Size consistency of a 2-RDM bound: one C–C π bond and one Li–C σ bond of lithium acetylide with its Li–C2–C3 angle at 145°, far from one C–C π bond and one lone pair of the singlet C#C[SiH] with its C1–C2–Si angle at 115°

A. Lithium acetylide (C₂HLi, SMILES [Li]C#C, with its heavy atoms numbered from the left), with its Li–C2–C3 angle set to 145°. Bond lengths in Å: Li–C2 1.84; C2–C3 1.21. We keep 4 electrons in 4 localized RHF/6-31G orbitals, and freeze the other 12. Filled in the mean field: 1 = σ(Li–C2), 2 = π(C2–C3). Empty: 3 = σ*(Li–C2), 4 = π*(C2–C3).

B. The singlet C₂H₂Si (SMILES C#C[SiH], with its heavy atoms numbered from the left), with its C1–C2–Si angle set to 115°. Bond lengths in Å: C1–C2 1.21. We keep 4 electrons in 3 atom-centred combinations of RHF/6-31G* orbitals, and freeze the other 24. They are 5 = p(C1), 6 = p(C2), 7 = sp(Si).

H = Σ h_pq E_pq + ½ Σ (pq|rs)(E_pq E_rs − δ_qr E_ps), where E_pq = a_p†a_q + b_p†b_q, and a and b annihilate up and down electrons. Our bounds are for this finite model, defined by these rounded integrals, with h_pq = h_qp, (pq|rs) = (qp|rs) = (rs|pq) and all others zero. All energies are in millihartree.
h11 = −1753, h22 = −1504, h33 = −836, h44 = −1237, h55 = −1077, h66 = −1217, h77 = −1299, h13 = 239, h24 = −204, h56 = −218, h57 = 32, h67 = 88
(11|11) = 591, (11|22) = 376, (11|33) = 334, (11|44) = 434, (22|22) = 454, (22|33) = 252, (22|44) = 472, (33|33) = 244, (33|44) = 273, (44|44) = 520, (55|55) = 609, (55|66) = 356, (55|77) = 190, (66|66) = 625, (66|77) = 227, (77|77) = 450
(12|12) = 28, (13|13) = 61, (14|14) = 49, (23|23) = 8, (24|24) = 134, (34|34) = 10, (56|56) = 9, (57|57) = 2, (67|67) = 4
(11|13) = −122, (11|24) = 122, (22|13) = −60, (22|24) = −6, (33|13) = −41, (33|24) = 51, (44|13) = −85, (44|24) = 16, (55|56) = −15, (55|57) = −3, (55|67) = −2, (66|56) = −16, (66|57) = −9, (66|67) = 4, (77|56) = 11, (77|57) = −1, (77|67) = −5
(12|14) = 34, (12|23) = −3, (12|34) = −12, (13|24) = −40, (14|23) = −6, (14|34) = −17, (23|34) = 6, (56|57) = −1, (56|67) = −3, (57|67) = 2

A and B are so far apart that they don't interact, but we treat them as one system, with one electron removed, so N = 7. Does the error of a lower bound add over the two, and how cheaply can we bound the energy E of the lowest doublet to within 0.5, using no density matrix that covers a whole molecule? The variational 2-RDM (two-electron reduced density matrix) lower bound, or bootstrap, is a semidefinite program. Its unknowns are the one- and two-body moments (expectation values), and it minimizes ⟨H⟩ under conditions that the true state meets. The moments that it finds, the minimizer, need not be those of any state. They can be taken real, and averaged over spin rotations, the changes of orbitals' signs that leave H unchanged and a common phase of A's orbitals. For an open shell, averaging over rotations makes the program smaller but the bound weaker. We start with the sum rules ⟨N⟩ = 7, ⟨E_pq N⟩ = 7⟨E_pq⟩ and ⟨S²⟩ = ¾, and with ⟨O†O⟩ ≥ 0 for every O that removes two electrons (the P condition), adds two (Q) or moves one (G). At each step we try further conditions, going on to larger ones, up to a limit, if none gains much. We shortlist them by their results, and from that list keep the cheapest that meets the target, or else the cheapest that gains at least half as much as the best.

For orbital 1, say, n1 = E11, m1 = 2 − n1, q1 = n1 − 1, S1 is its spin, and z1 and s1 project on zero and single occupation. A configuration lists the number of electrons in each orbital. The upper bound comes from a trial state, here the lowest doublet eigenvector, at −7289.94. Its main configurations, with their weights rounded down, are 2100112 61.6%, 2100022 20.1%, 2100202 14.0%, 1110112 0.99%, 2100121 0.91%, 1110022 0.32%. Numbers are computed in floating point unless they are called proved. Proved bounds are rounded outwards. Unproved energies and gains can be off by 1 in their last digit, as we round them so that they add up. Working uses the printed numbers, an expectation value given without working uses the unrounded moments, and a 0 may be a small number rounded.

The best way to share the electrons is A with 3 electrons and spin ½, at −3715.60, and B with 4 electrons and spin 0, at −3574.34. On each alone, P, Q and G leave gaps of 0.49 and 0.00, which add up to 0.49. H has no terms that link A and B, so equally good minimizers can differ in the moments that do, and a difference or violation there may cost no energy.

Step 1. P, Q and G give −7317.35, which leaves a gap of 27.41. We show a few of the moments, rounded, in units of 10⁻³. We mostly pick ones that differ a lot from the trial state's, or that a test below depends on.
moment | meaning | trial state | minimizer
q2 | excess electrons in π(C2–C3) of A | −1 | 386
q5 | excess electrons in p(C1) of B | −60 | −134
s2 | π(C2–C3) of A singly occupied | 991 | 582
m1n4 | holes in σ(Li–C2) of A times electrons in π*(C2–C3) of A | 27 | 101
q6m7 | excess electrons in p(C2) of B times holes in sp(Si) of B | 9 | 75
E67 | an electron from sp(Si) of B to p(C2) of B | −109 | −233
E42² | a pair from π(C2–C3) of A to π*(C2–C3) of A | 0 | −214
Against the trial state, the minimizer changes the terms of H that move no electrons by −14.5. Among the others, it saves most on moving a pair from π(C2–C3) of A to π*(C2–C3) of A (−28.7), then an electron from sp(Si) of B to p(C2) of B (−20.6).

From the trial state to the minimizer, A's mean number of electrons goes 3.0000 → 3.3887, its variance 0.0000 → 0.0670 and its squared spin 0.7500 → 0.4790. A's energy changes by −161.67, and B's by +134.26.

At each step we separately build a bound on each molecule's own energy, and may reserve a numbered test for one of them, even if other kinds of test promise more. To find the other numbered tests, we scan thousands of simple inequalities at the minimizer, and pick a few that it breaks, favouring short ones with a large estimated gain.

(1) X = m7 − q5 − q6, or 4 less the electrons in molecule B, takes integer values, so X² ≥ X.
⟨X⟩ = ⟨m7 − q5 − q6⟩ = 276 − (−134) − 21 = 389
⟨X²⟩ = ⟨2 + m7 − s5 − s6 + 2 z7 + 2 q5q6 − 2 q5m7 − 2 q6m7⟩ = 2000 + 276 − 670 − 678 + 2(1) + 2(−260) − 2(20) − 2(75) = 220
⟨½X(X − 1)⟩ = ½(220) − ½(389) = −84.5, which is impossible. The trial state gives 0.

(2) An odd number of electrons in p(C1) of B and p(C2) of B leaves a net spin. With Y = q5 + q6 − 2 m7 + 1 and T = S5 + S6, Y + 2Tz is odd, so its square is at least 1, and averaging over rotations gives 3Y² + 4T² ≥ 3.
⟨Y²⟩ = ⟨3 + 2 q5 + 2 q6 − s5 − s6 + 8 z7 + 2 q5q6 − 4 q5m7 − 4 q6m7⟩ = 3000 + 2(−134) + 2(21) − 670 − 678 + 8(1) + 2(−260) − 4(20) − 4(75) = 534
⟨T²⟩ = ⟨¾ s5 + ¾ s6 + 2 S5·S6⟩ = ¾(670) + ¾(678) + 2(−439) = 133
⟨3Y² + 4T² − 3⟩ = 3(534) + 4(133) − 3000 = −866, which is impossible. The trial state gives 0.

(3) Let F be the part of H on molecule A.
Diagonalizing it for each number of electrons and spin that can occur there, and rounding down to eighths, shows that F is at least: (0, 0) 0, (1, ½) −1811.625, (2, 0) −2965.75, (2, 1) −2981, (3, ½) −3715.625, (3, 3/2) −3441.375, (4, 0) −4052.875, (4, 1) −3784.375, (4, 2) −3479, (5, ½) −3789.5, (5, 3/2) −3512.875, (6, 0) −3289.25, (6, 1) −3168.125, (7, ½) −2340.5, (8, 0) −867.
With X = n1 + n2 + n3 + n4 − 3, it follows that F ≥ L = −3715.875 − 337 X. This is a subsystem constraint.
As plain numbers, the minimizer has ⟨F⟩ = −3877.27 and ⟨X⟩ = 0.3887, so ⟨F − L⟩ = −3877.27 + 3715.875 + 337(0.3887) ≈ −30.4, which is impossible. The trial state gives 0.27.

Erdahl's T1 condition is ⟨O†O + OO†⟩ ≥ 0 for any sum O of products of three annihilators. The three-body terms cancel. T2 is like T1, but for products of a creator followed by two annihilators. Braces limit O to some orbitals. Three sets in braces give the orbitals for each of O's three factors. Doublet or quartet limits O to that spin.
A condition's cost is its number of Lagrange multipliers: one for an equation or inequality, and r(r + 1)/2 for each spin block with r rows, which makes 3724 for P, Q and G. Its least eigenvalue is that of its matrix at the current minimizer, in the moments' units, with a row for each distinct product of operators. Its gain is the rise in the bound when we add it and solve again.
We usually include T1 or T2 on one whole molecule, drawn at random. To search for good orbitals for another condition, we estimate the gains of many choices, solve with up to three of the most promising, and list the best. Other candidates may just take the orbitals of a numbered test. In all we solve with 16 conditions, and list 10.
condition | cost | least eigenvalue | gain
(1) alone | 1 | – | 22.82
(2) alone | 1 | – | 14.73
(3) alone | 1 | – | 25.59
(1) for every choice of orbitals | 35 | – | 22.83
(2) for every choice of orbitals | 105 | – | 17.42
quartet T2 on {2,4}†{2,5,6,7}{3,5,6,7} | 210 | −18 | 0.84
T1 on {1,5,6,7} | 220 | −31 | 22.30
T2 on {5,6,7} | 423 | −6.1 | 0.29
T2 on {1,2,4} | 423 | −16 | 1.10
T2 on {2,4}†{1,6,7}{4,5,6} | 731 | −19 | 2.01
We keep (3) alone, and the gap falls to 1.82.

Step 2. The unit is now 10⁻⁴.
moment | meaning | trial state | minimizer
q2 | excess electrons in π(C2–C3) of A | −7 | 1890
q5 | excess electrons in p(C1) of B | −599 | −816
s2 | π(C2–C3) of A singly occupied | 9906 | 7874
q6m7 | excess electrons in p(C2) of B times holes in sp(Si) of B | 95 | 318
E42² | a pair from π(C2–C3) of A to π*(C2–C3) of A | 0 | −1347

A's mean number of electrons goes 3.0000 → 3.1164, its variance 0.0000 → 0.0349 and its squared spin 0.7500 → 0.6753. A's energy changes by −39.50, and B's by +37.68.

(4) An odd number of electrons in molecule B leaves a net spin. With Y = q5 + q6 − m7 + 1 and T = S5 + S6 + S7, Y + 2Tz is odd, so 3Y² + 4T² ≥ 3.
⟨Y²⟩ = ⟨3 + 2 q5 + 2 q6 − m7 − s5 − s6 + 2 z7 + 2 q5q6 − 2 q5m7 − 2 q6m7⟩ = 30000 + 2(−816) + 2(572) − 920 − 6492 − 6470 + 2(1) + 2(−3275) − 2(145) − 2(318) = 8156
⟨T²⟩ = ⟨¾ s5 + ¾ s6 + ¾ s7 + 2 S5·S6 + 2 S5·S7 + 2 S6·S7⟩ = ¾(6492) + ¾(6470) + ¾(918) + 2(−4644) + 2(−26) + 2(−130) = 810
⟨3Y² + 4T² − 3⟩ = 3(8156) + 4(810) − 30000 = −2292, which is impossible. The trial state gives 0.

We solve with 12 conditions, and list 8.
condition | cost | least eigenvalue | gain
(4) alone | 1 | – | 1.55
(4) for every choice of orbitals | 35 | – | 1.55
(1) for every choice of orbitals | 35 | – | 1.55
T2 on {2,4} | 39 | −21 | 0.00
quartet T2 on {5,6,7} | 45 | −31 | 0.11
T1 on {3,5,6,7} | 220 | −103 | 1.55
T2 on {5,6,7}†{5,6}{5,6,7} | 345 | −48 | 0.62
T2 on {5,6,7} | 423 | −49 | 0.64
The last addition has raised the gain of T2 on {5,6,7} from 0.29 to 0.64. We keep (4) alone, and the gap falls to 0.27.

We can ask that a few orbitals have a positive reduced density matrix, with only the electron numbers and spins that the other orbitals can complete. Its higher moments are new unknowns, shared with any other condition on those orbitals.
In place of our additions, the density matrices of {1,2,3,4} and {5,6,7} would treat each molecule exactly, cost 1048 and leave 0.00. Since H conserves A's number of electrons, we could also fix it with further sum rules, and take the least of the bounds for all possible numbers. For those nearest the trial state's, P, Q and G alone then give −6240.99 for 2, −7290.57 for 3 and −7261.12 for 4.

T2′ extends T2 by letting each of its two squares add its own single annihilators, on any of the same orbitals, to O.
Our two additions cost 2, and meet the target. Leaving out each addition in turn would lose 16.72 and 1.55. For comparison, P, Q and G would leave 0.58 with all of T1 at a cost of 6958, or 17.89 with all of T2′ at a cost of 74781.

For the member of the multiplet with Sz = S, which S₊ annihilates, instead of the average over rotations, P, Q and G alone would cost 10675 and leave an energy gap of 12.47.

For the conditions that we kept, the Lagrange multipliers write H as a constant plus terms with nonnegative expectation values (a sum-of-squares certificate, too long to print). Rounding them and the trial state, checking in exact arithmetic and rounding the result outwards proves −7290.22 ≤ E ≤ −7289.94.
Evaluating the certificate in the trial state shows where the remaining gap is, rounded so as to add up: 0.27 in (3). The other conditions have under 0.01 each.